Ising network of seven spins with a staggered mode

With Pauli matrices X, Y, Z, and no cut-off on the quanta, whose energy is the unit,
H = h + a†a + gV(a + a†), g = 0.3,
h = 0.25(X₁ + X₂ + X₃ + X₄ + X₅ + X₆ + X₇) − 0.5(Z₁Z₂ + Z₂Z₃ + Z₂Z₇ + Z₃Z₄ + Z₃Z₅ + Z₄Z₅ + Z₅Z₆ + Z₆Z₇),
V = Z₁ − Z₂ + Z₃ − Z₄ − Z₅ − Z₆ + Z₇.
Enclose the lowest energy E.

Bounds are rounded outwards (lower ones down, upper ones up). Gaps come from the printed numbers.

h has the lowest level −4.218. With |A|² = A†A, dropping |a + gV|² leaves h − 0.09V² ≥ −4.434, where
V² = 7 − 2(Z₁Z₂ − Z₁Z₃ + Z₁Z₄ + Z₁Z₅ + Z₁Z₆ − Z₁Z₇ + Z₂Z₃ − Z₂Z₄ − Z₂Z₅ − Z₂Z₆ + Z₂Z₇ + Z₃Z₄ + Z₃Z₅ + Z₃Z₆ − Z₃Z₇ − Z₄Z₅ − Z₄Z₆ + Z₄Z₇ − Z₅Z₆ + Z₅Z₇ + Z₆Z₇).
The bound ignores the commutators
C = [h, V] = −0.5i(Y₁ − Y₂ + Y₃ − Y₄ − Y₅ − Y₆ + Y₇),
D = [V, C] = −X₁ − X₂ − X₃ − X₄ − X₅ − X₆ − X₇,
C†C = 1.75 − 0.5(Y₁Y₂ − Y₁Y₃ + Y₁Y₄ + Y₁Y₅ + Y₁Y₆ − Y₁Y₇ + Y₂Y₃ − Y₂Y₄ − Y₂Y₅ − Y₂Y₆ + Y₂Y₇ + Y₃Y₄ + Y₃Y₅ + Y₃Y₆ − Y₃Y₇ − Y₄Y₅ − Y₄Y₆ + Y₄Y₇ − Y₅Y₆ + Y₅Y₇ + Y₆Y₇).

Eigenstates have ⟨[H, Va]⟩ = ⟨(C − V)a − gV²⟩ = 0. Adding cg times this and its adjoint turns the square into |a + g(1 − c)V − gcC|², and leaves h − g²[(1 + c²)V² − c(1 − c)D + c²C†C]. Its lowest level, a lower bound on E for any c, is at least −4.425 at c = 0.05, −4.419 at 0.1, −4.418 at 0.15, −4.420 at 0.2 and −4.426 at 0.25 (near the best of eleven values tried, 60 ms in all). For c = 0.15 the operator is
h − 0.092025V² + 0.011475D − 0.002025C†C = −0.64771875 + 0.238525(X₁ + X₂ + X₃ + X₄ + X₅ + X₆ + X₇) + 0.0010125(Y₁Y₂ − Y₁Y₃ + Y₁Y₄ + Y₁Y₅ + Y₁Y₆ − Y₁Y₇ + Y₂Y₃ − Y₂Y₄ − Y₂Y₅ − Y₂Y₆ + Y₂Y₇ + Y₃Y₄ + Y₃Y₅ + Y₃Y₆ − Y₃Y₇ − Y₄Y₅ − Y₄Y₆ + Y₄Y₇ − Y₅Y₆ + Y₅Y₇ + Y₆Y₇) − 0.31595(Z₁Z₂ + Z₂Z₃ + Z₂Z₇ + Z₃Z₄ + Z₃Z₅ + Z₆Z₇) − 0.18405(Z₁Z₃ − Z₁Z₄ − Z₁Z₅ − Z₁Z₆ + Z₁Z₇ + Z₂Z₄ + Z₂Z₅ + Z₂Z₆ − Z₃Z₆ + Z₃Z₇ + Z₄Z₆ − Z₄Z₇ − Z₅Z₇) − 0.68405(Z₄Z₅ + Z₅Z₆).

The adiabatic bound works with the coordinate q = (a + a†)/2 instead. The zero-point energy of an oscillator of frequency κ gives a†a ≥ (1 − κ²)q² − (1 − κ)/2, and what is left can be minimized at each q. The lowest level of h + 0.6qV is concave in q, so it lies above its chords, and its slope is at most 4.2 in size. At q = 0, ±0.4, …, ±2.8 it is at least −4.219, −4.497, −4.884, −5.494, −6.318, −7.401, −8.665, −10.103. With κ = 0.45 the worst piece is −4.11 − 0.9675q + 0.7975q² − 0.275, at q ≈ 0.607, so E ≥ −4.679. A finer and wider grid gives −4.657 at κ = 0.45, and a coherent state at q = 0.4 gives E ≤ −4.336.

Ritz gives −4.336 with 1 quantum, −4.367 with 2, −4.3820 with 4 and −4.3835445 with 8. From below, E ≥ x if every 128×128 pivot Fₙ = h + n − x − (n + 1)g²VFₙ₊₁⁻¹V is positive, where a completed square shows Fₙ ≥ n/2 for large n. With that and Ritz at 26 quanta, E is in [−4.3835524, −4.3835523] (0.4 s). Relative to the shift from h's level (≈ 0.166) the gaps are 30% (square), 21% (commutator) and 165% (adiabatic).

uncertified means | h | V² | D | C†C
lowest level at c = 0 | −4.05 | 4.29 | 2.52 | 1.65
at c = 0.15 | −4.05 | 4.30 | 2.46 | 1.65
Ritz state, with ⟨a†a⟩ ≈ 0.26 | −4.08 | 3.65 | 2.19 | 1.80

As g varies, with the lower bounds on the left:
g | square | commutator (c) | adiabatic (κ) | E | coherent state
0.075 | −4.228 | −4.227 (0.15) | −4.302 (0.92) | [−4.226, −4.225] | −4.224
0.15 | −4.257 | −4.254 (0.15) | −4.395 (0.82) | [−4.249, −4.248] | −4.243
0.225 | −4.314 | −4.306 (0.15) | −4.504 (0.7) | [−4.294, −4.293] | −4.279
0.3 | −4.434 | −4.418 (0.15) | −4.657 (0.45) | [−4.384, −4.383] | −4.336
0.45 | −8.064 | −8.063 (0.01) | −8.531 (0.05) | [−8.038, −8.037] | −8.031
0.6 | −15.701 | −15.701 (0) | −16.191 (0) | [−15.692, −15.691] | −15.687